A one-dimensional mixture of two Bose gases and one Fermi gas with contact repulsion

Spinless particles fill an infinite line, with ħ = 1, total density 1 and pair potentials λc δ(x − x′). We bound the ground-state energy per particle, E, at λ = 0.05, 0.1, 0.5 and 2.

Species | Density | Mass | c with A | c with B | c with C
A (boson) | 0.5 | 1 | 3 | 3 | 3
B (boson) | 0.4 | 0.5 | 3 | 4 | 1
C (fermion) | 0.1 | 1 | 3 | 1 | –

Bounds on E and e(γ) are rounded outwards (lower ones down, upper ones up). Gaps come from the printed numbers.

A Lieb–Liniger gas of density n, inverse mass μ and coupling g has the energy density μn³e(γ)/2, with γ = g/(μn). Here e rises from γ at weak coupling to π²/3, and is enclosed from its integral equation, at the unrounded γ. The lowest state of any symmetry is bosonic, so this is a lower bound for any set of species that share μ and g. Split H into such pieces, where the μ's of those that hold a species add to at most its 1/mass, and the g's of those that hold a pair to at most its λc. The pieces' energies add to a lower bound. Like fermions never meet, so their coupling counts as ∞.

λ | Piece | n | μ | g | γ | e(γ) ≥ | Energy
0.05 | ABC | 1 | 0.31 | 0.05 | 0.161 | 0.1354 | 0.02099
0.05 | AB | 0.9 | 0.688 | 0.1 | 0.161 | 0.1356 | 0.03401
0.05 | B | 0.4 | 1.002 | 0.05 | 0.125 | 0.1070 | 0.00343
0.05 | C | 0.1 | 0.69 | ∞ | ∞ | 3.289 | 0.00113
So E ≥ 0.0595. Unused coupling: AC 0.1.
0.1 | ABC | 1 | 0.34 | 0.1 | 0.294 | 0.2319 | 0.03942
0.1 | AB | 0.9 | 0.66 | 0.2 | 0.337 | 0.2610 | 0.06279
0.1 | B | 0.4 | 1 | 0.1 | 0.250 | 0.2009 | 0.00643
0.1 | C | 0.1 | 0.66 | ∞ | ∞ | 3.289 | 0.00109
So E ≥ 0.1097. Unused coupling: AC 0.2.
0.5 | ABC | 1 | 0.37 | 0.5 | 1.35 | 0.8000 | 0.1480
0.5 | AB | 0.9 | 0.629 | 1 | 1.77 | 0.9662 | 0.2215
0.5 | B | 0.4 | 1.001 | 0.5 | 1.25 | 0.7552 | 0.0242
0.5 | C | 0.1 | 0.63 | ∞ | ∞ | 3.289 | 0.0010
So E ≥ 0.394. Unused coupling: AC 1.
2 | ABC | 1 | 0.4 | 2 | 5.00 | 1.768 | 0.3536
2 | AB | 0.9 | 0.596 | 4 | 7.46 | 2.092 | 0.4545
2 | B | 0.4 | 1.004 | 2 | 4.98 | 1.765 | 0.0567
2 | C | 0.1 | 0.6 | ∞ | ∞ | 3.289 | 0.0010
So E ≥ 0.865. Unused coupling: AC 4.

From above, a group of species shares one Lieb–Liniger wavefunction, with μ averaged over its particles and g over its pairs. Groups that overlap are independent, and add the mean field λc n n′ for each two of their species. Separate domains divide the line; n is then the density inside one, and its energy is weighted by its share.

λ | Group | Domain (share) | n | μ | g | γ | e(γ) ≤ | Energy
0.05 | AB | 1 (1) | 0.9 | 13/9 | 259/1620 | 0.123 | 0.1057 | 0.05565
0.05 | C | 1 (1) | 0.1 | 1 | ∞ | ∞ | 3.290 | 0.00165
Mean field adds 0.00950, so E ≤ 0.0668.
0.1 | A | 1 (0.48) | 25/24 | 1 | 0.3 | 0.288 | 0.2278 | 0.06179
0.1 | B | 2 (0.52) | 10/13 | 2 | 0.4 | 0.260 | 0.2081 | 0.04925
0.1 | C | 2 (0.52) | 5/26 | 1 | ∞ | ∞ | 3.290 | 0.00608
Mean field adds 0.00769, so E ≤ 0.1249.
0.5 | A | 1 (0.49) | 50/49 | 1 | 1.5 | 1.47 | 0.8501 | 0.2213
0.5 | B | 2 (0.51) | 40/51 | 2 | 2 | 1.28 | 0.7670 | 0.1887
0.5 | C | 2 (0.51) | 10/51 | 1 | ∞ | ∞ | 3.290 | 0.0063
Mean field adds 0.0392, so E ≤ 0.456.
2 | A | 1 (0.49) | 50/49 | 1 | 6 | 5.88 | 1.9022 | 0.4952
2 | B | 2 (0.51) | 40/51 | 2 | 8 | 5.10 | 1.7853 | 0.4393
2 | C | 2 (0.51) | 10/51 | 1 | ∞ | ∞ | 3.2899 | 0.0063
Mean field adds 0.1569, so E ≤ 1.098.

Method | λ = 0.05 | λ = 0.1 | λ = 0.5 | λ = 2
E ≥, pieces of one species (0.02 s per λ) | 0.0292 | 0.0516 | 0.163 | 0.301
E ≥, pieces of up to two species (0.05 s) | 0.0568 | 0.1047 | 0.378 | 0.829
E ≥, pieces of up to three species (0.06 s) | 0.0595 | 0.1097 | 0.394 | 0.865
E ≤, all independent | 0.0688 | 0.1307 | 0.559 | 1.882
E ≤, one group | 2.3030 | 2.3030 | 2.303 | 2.303
E ≤, all apart | 0.1050 | 0.1782 | 0.574 | 1.249
E ≤, best grouping | 0.0668 | 0.1249 | 0.456 | 1.098
best gap/upper bound | 11% | 12% | 14% | 21%